A ladder of bounds on the lowest ¹Σ⁺, ³Σ⁺ and ³Π levels of He₂H₂⁴⁺ (line, R = 0.8 bohr)

Two electrons move in the continuum around fixed nuclei: He(1), He(2), H(1) and H(2) lie on a line in that order, with spacing R, where R = 0.8. In atomic units Ĥ = h₁ + h₂ + 1/r₁₂, with h = −∇²/2 − 2/r_He(1) − 2/r_He(2) − 1/r_H(1) − 1/r_H(2). Energies omit the nuclear repulsion, 1/0.8 + 2/0.8 + 4/0.8 + 2·2/1.6 + 2/2.4 ≈ 12.083. The point group is C∞v, of whose rotations about the z axis only multiples of 45° are used to sort the states. In each of the sectors ¹Σ⁺ (totally symmetric), ³Σ⁺ and ³Π (transforming like x), the levels are E₀ ≤ E₁ ≤ …, with each multiplet counted once. Enclose E₀.

Bounds are rounded outwards (lower ones and ρ down, upper ones up). Percentage gaps come from the printed numbers.

The simplest bound unites the centres. With the hydrogen-like g_A = −∇²/2 − 6/r_A, h = (1/3)g_He(1) + (1/3)g_He(2) + (1/6)g_H(1) + (1/6)g_H(2), so dropping the repulsion and filling each g's shells gives at least −36 for singlets (1s²) and −22.5 for triplets (1s 2s). The states of h below −0.86 are counted by the eigenvalues above 1 of its Birman–Schwinger kernel. Expanding that in 2024 Sturmians, with a bound on the rest, shows that eigenvalue number 31 is at most 0.97, so there are only 30: 10×σ + 6×π + 3×δ + φ. Gaussian orbitals |i⟩ approximate those, and 5×σ + 3×π + δ more allow for correlation. Bounds on their residuals prove h ≥ Σ eᵢ|i⟩⟨i| − 0.86(1 − P), where P projects on all 43. These are the main ones used below, with their radius about the centre of charge, their mean inverse distance from each kind of centre (which shows where they sit) and their e:

orbital | √⟨r²⟩ | ⟨1/r_He(1)⟩ | ⟨1/r_He(2)⟩ | ⟨1/r_H(1)⟩ | ⟨1/r_H(2)⟩ | e
1σ | 0.774 | 1.61 | 2.15 | 1.08 | 0.59 | −6.364
2σ | 1.13 | 1.41 | 1.14 | 1.37 | 0.87 | −4.368
3σ | 1.55 | 0.90 | 1.12 | 0.96 | 1.11 | −3.077
1π | 1.38 | 0.81 | 0.94 | 0.77 | 0.54 | −2.970
4σ | 1.9 | 0.72 | 0.68 | 0.60 | 0.58 | −2.264
2π | 2.0 | 0.60 | 0.60 | 0.64 | 0.59 | −1.954
5σ | 2.4 | 0.56 | 0.57 | 0.70 | 0.53 | −1.887
3π | 2.9 | 0.44 | 0.50 | 0.44 | 0.36 | −1.530
4π | 3.0 | 0.41 | 0.40 | 0.40 | 0.42 | −1.183

¹Σ⁺ has 15·16/2 (σ⊗σ) + 9·10/2 (π⊗π) + 4·5/2 (δ⊗δ) + 1·2/2 (φ⊗φ) = 176 configurations. ³Σ⁺ has 15·14/2 (σ⊗σ) + 9·8/2 (π⊗π) + 4·3/2 (δ⊗δ) = 147 configurations. ³Π has 15·9 (σ⊗π) + 9·4 (π⊗δ) + 4·1 (δ⊗φ) = 175 configurations. Without repulsion a configuration has its bare energy, the sum of its e. A state with an electron outside P is only known to lie above −6.364 − 0.86 = −7.224, a ceiling on every bound from these orbitals. Bazley's projection restores part of the repulsion: by Cauchy–Schwarz, 1/r₁₂ is at least the operator that is (Q r₁₂ Q)⁻¹ on a set Q of configurations and 0 elsewhere, so that replacement lowers every level.

Alone in Q, a configuration is lifted by 1/⟨r₁₂⟩, which is less than its true ⟨1/r₁₂⟩, while the others stay at their bare energies. The lowest few are:

sector | configuration | bare | ⟨r₁₂⟩ | bare + 1/⟨r₁₂⟩ | ⟨1/r₁₂⟩
¹Σ⁺ | (1σ)² | −6.364 − 6.364 = −12.728 | 0.9069 | −11.63 | 1.46
¹Σ⁺ | 1σ 2σ | −6.364 − 4.368 = −10.732 | 1.059 | −9.79 | 1.28
¹Σ⁺ | 1σ 3σ | −6.364 − 3.077 = −9.441 | 1.593 | −8.81 | 0.975
¹Σ⁺ | (2σ)² | −4.368 − 4.368 = −8.736 | 1.428 | −8.04 | 1.01
³Σ⁺ | 1σ 2σ | −6.364 − 4.368 = −10.732 | 1.435 | −10.04 | 0.811
³Σ⁺ | 1σ 3σ | −6.364 − 3.077 = −9.441 | 1.673 | −8.84 | 0.712
³Σ⁺ | 1σ 4σ | −6.364 − 2.264 = −8.628 | 1.929 | −8.11 | 0.602
³Σ⁺ | 1σ 5σ | −6.364 − 1.887 = −8.251 | 2.365 | −7.83 | 0.518
³Π | 1σ 1π | −6.364 − 2.970 = −9.334 | 1.516 | −8.67 | 0.773
³Π | 1σ 2π | −6.364 − 1.954 = −8.318 | 2.035 | −7.83 | 0.580
³Π | 1σ 3π | −6.364 − 1.530 = −7.894 | 2.793 | −7.54 | 0.446
³Π | 1σ 4π | −6.364 − 1.183 = −7.547 | 2.972 | −7.21 | 0.394

With Q made of all configurations of the lowest orbitals (25 s in all), each sector's first two levels are bounded as follows:

orbitals | size of Q in ¹Σ⁺ | E₀ ≥ | E₁ ≥ | size of Q in ³Σ⁺ | E₀ ≥ | E₁ ≥ | size of Q in ³Π | E₀ ≥ | E₁ ≥
1 | 1 | −11.626 | −10.732 | 0 | −10.732 | −9.441 | 0 | −9.334 | −8.318
2 | 3 | −11.600 | −9.782 | 1 | −10.036 | −9.441 | 0 | −9.334 | −8.318
3 | 6 | −11.566 | −9.765 | 3 | −10.006 | −8.829 | 0 | −9.334 | −8.318
5 | 7 | −11.557 | −9.765 | 3 | −10.006 | −8.829 | 3 | −8.670 | −8.318
8 | 13 | −11.544 | −9.748 | 7 | −10.002 | −8.826 | 8 | −8.659 | −7.894
13 | 22 | −11.537 | −9.729 | 13 | −9.993 | −8.817 | 18 | −8.642 | −7.819
18 | 47 | −11.527 | −9.721 | 34 | −9.989 | −8.801 | 36 | −8.640 | −7.815
30 | 83 | −11.520 | −9.714 | 63 | −9.985 | −8.796 | 81 | −8.634 | −7.803
36 | 121 | −11.507 | −9.685 | 97 | −9.980 | −8.788 | 123 | −8.629 | −7.787
43 | 176 | −11.442 | −9.643 | 147 | −9.960 | −8.763 | 175 | −8.606 | −7.783

For a normalized ψ of K symmetrized correlated Gaussians, λ = ⟨Ĥ⟩ is an upper bound and r = (Ĥ − λ)ψ is the residual. If λ < ρ ≤ E₁, then (Ĥ − E₀)(Ĥ − ρ) ≥ 0, which gives Temple's E₀ ≥ λ − ‖r‖²/(ρ − λ). Even with half its kinetic energy, h is certified to stay above −8.9. So with T the electrons' kinetic energy and any s > 0, Ĥ + c ≥ (T + s)/2 for c = 17.8 + s/2. Dividing the product by Ĥ + c discounts the residual's short wavelengths, and gives the weighted bound E₀ ≥ λ − μ(ρ + c)/(ρ − λ) for a certified μ ≥ 2⟨r|(T + s)⁻¹|r⟩. Both norms are rounded up far enough to cover the rounding of λ.

¹Σ⁺ has ρ = −9.643, s = 5 and c = 20.3:

K | λ | ‖r‖² | μ | Temple's bound | weighted bound | seconds
4 | −11.231 | 12.8 | 0.261 | −19.30 | −12.983 | 0.09
8 | −11.323 | 8.43 | 0.0921 | −16.35 | −11.908 | 0.2
16 | −11.357 | 5.34 | 0.0298 | −14.48 | −11.543 | 0.5
32 | −11.3679 | 2.54 | 0.00640 | −12.85 | −11.4075 | 1.1
64 | −11.37031 | 1.31 | 0.000969 | −12.129 | −11.37629 | 2.9
128 | −11.370640 | 0.454 | 9.35×10⁻⁵ | −11.634 | −11.371217 | 8.6
256 | −11.3706716 | 0.174 | 7.75×10⁻⁶ | −11.472 | −11.3707195 | 31

In the last row ρ − λ = 1.7276716, so the weighted bound subtracts 7.75×10⁻⁶·10.657/1.7276716 ≤ 0.0000479.

³Σ⁺ has ρ = −8.763, s = 5 and c = 20.3:

K | λ | ‖r‖² | μ | Temple's bound | weighted bound | seconds
4 | −9.730 | 11.3 | 0.342 | −21.5 | −13.811 | 0.07
8 | −9.866 | 8.53 | 0.150 | −17.60 | −11.435 | 0.2
16 | −9.925 | 5.48 | 0.0416 | −14.65 | −10.339 | 0.4
32 | −9.9423 | 3.12 | 0.00965 | −12.59 | −10.0368 | 0.9
64 | −9.9460 | 1.30 | 0.00142 | −11.05 | −9.9599 | 2.5
128 | −9.94655 | 0.547 | 0.000142 | −10.409 | −9.94794 | 8.2
256 | −9.946602 | 0.187 | 1.43×10⁻⁵ | −10.105 | −9.946742 | 30

In the last row ρ − λ = 1.183602, so the weighted bound subtracts 1.43×10⁻⁵·11.537/1.183602 ≤ 0.000140.

³Π has ρ = −7.783, s = 5 and c = 20.3 (its Gaussians also reach ³Φ, which Bazley's bound puts above −7.224):

K | λ | ‖r‖² | μ | Temple's bound | weighted bound | seconds
4 | −8.482 | 6.81 | 0.158 | −18.23 | −11.312 | 0.1
8 | −8.560 | 4.68 | 0.0548 | −14.59 | −9.443 | 0.3
16 | −8.585 | 2.59 | 0.0165 | −11.82 | −8.843 | 0.7
32 | −8.5926 | 1.43 | 0.00364 | −10.36 | −8.6489 | 1.6
64 | −8.5940 | 0.794 | 0.000743 | −9.574 | −8.6055 | 4.2
128 | −8.59425 | 0.314 | 0.000148 | −8.982 | −8.59654 | 14
256 | −8.594305 | 0.140 | 3.59×10⁻⁵ | −8.767 | −8.594859 | 49

In the last row ρ − λ = 0.811305, so the weighted bound subtracts 3.59×10⁻⁵·12.517/0.811305 ≤ 0.000554.

Here are the lower bounds together. In brackets is each one's gap to the best upper bound, relative to the ionization energy (the ion's ground energy, from a separate trial function, less this level's upper bound: −6.361 + 11.370 = 5.009 for ¹Σ⁺, −6.361 + 9.946 = 3.585 for ³Σ⁺, −6.361 + 8.594 = 2.233 for ³Π).

method | ¹Σ⁺ | ³Σ⁺ | ³Π
united centres | −36 (492%) | −22.5 (350%) | −22.5 (623%)
bare | −12.728 (27%) | −10.732 (22%) | −9.334 (33%)
Bazley, one configuration | −11.626 (5.1%) | −10.036 (2.5%) | −8.675 (3.6%)
Bazley, 43 orbitals | −11.442 (1.4%) | −9.960 (0.37%) | −8.606 (0.52%)
Temple | −11.472 (2.0%) | −10.105 (4.4%) | −8.767 (7.7%)
weighted | −11.3707195 (0.00096%) | −9.946742 (0.0039%) | −8.594859 (0.025%)
E₀ ∈ | [−11.3707195, −11.3706716] | [−9.946742, −9.946602] | [−8.594859, −8.594305]

³Σ⁺ − ¹Σ⁺ is in [1.4239296, 1.4241175], and the first row whose bound on ³Σ⁺ proves that order is "bare". ³Π − ¹Σ⁺ is in [2.7758126, 2.7764145], and the first row whose bound on ³Π proves that order is "bare". Adding at least 12.083 for the centres puts ¹Σ⁺ above 0.712, at least 4.712 above separated ground-state He⁺ + He⁺ + H⁺ + H⁺ (−2 − 2 = −4). Adding at least 12.083 for the centres puts ³Σ⁺ above 2.136, at least 6.136 above separated ground-state He⁺ + He⁺ + H⁺ + H⁺. The lowest triplet is ³Σ⁺, as the same methods give ³Π ≥ −8.594859, ³Δ ≥ −7.570 and at least −7.224 in every other sector. The last trial functions have these means, which are not bounds (Σ runs over the electrons, and equivalent centres are averaged):

state | kinetic energy | r₁₂ | 1/r₁₂ | Σ1/r_He(1) | Σ1/r_He(2) | Σ1/r_H(1) | Σ1/r_H(2)
¹Σ⁺ | 4.964 | 1.04 | 1.248 | 3.109 | 3.986 | 2.191 | 1.202
³Σ⁺ | 5.335 | 1.54 | 0.750 | 2.911 | 3.116 | 2.444 | 1.533
³Π | 4.222 | 1.67 | 0.699 | 2.336 | 2.953 | 1.810 | 1.127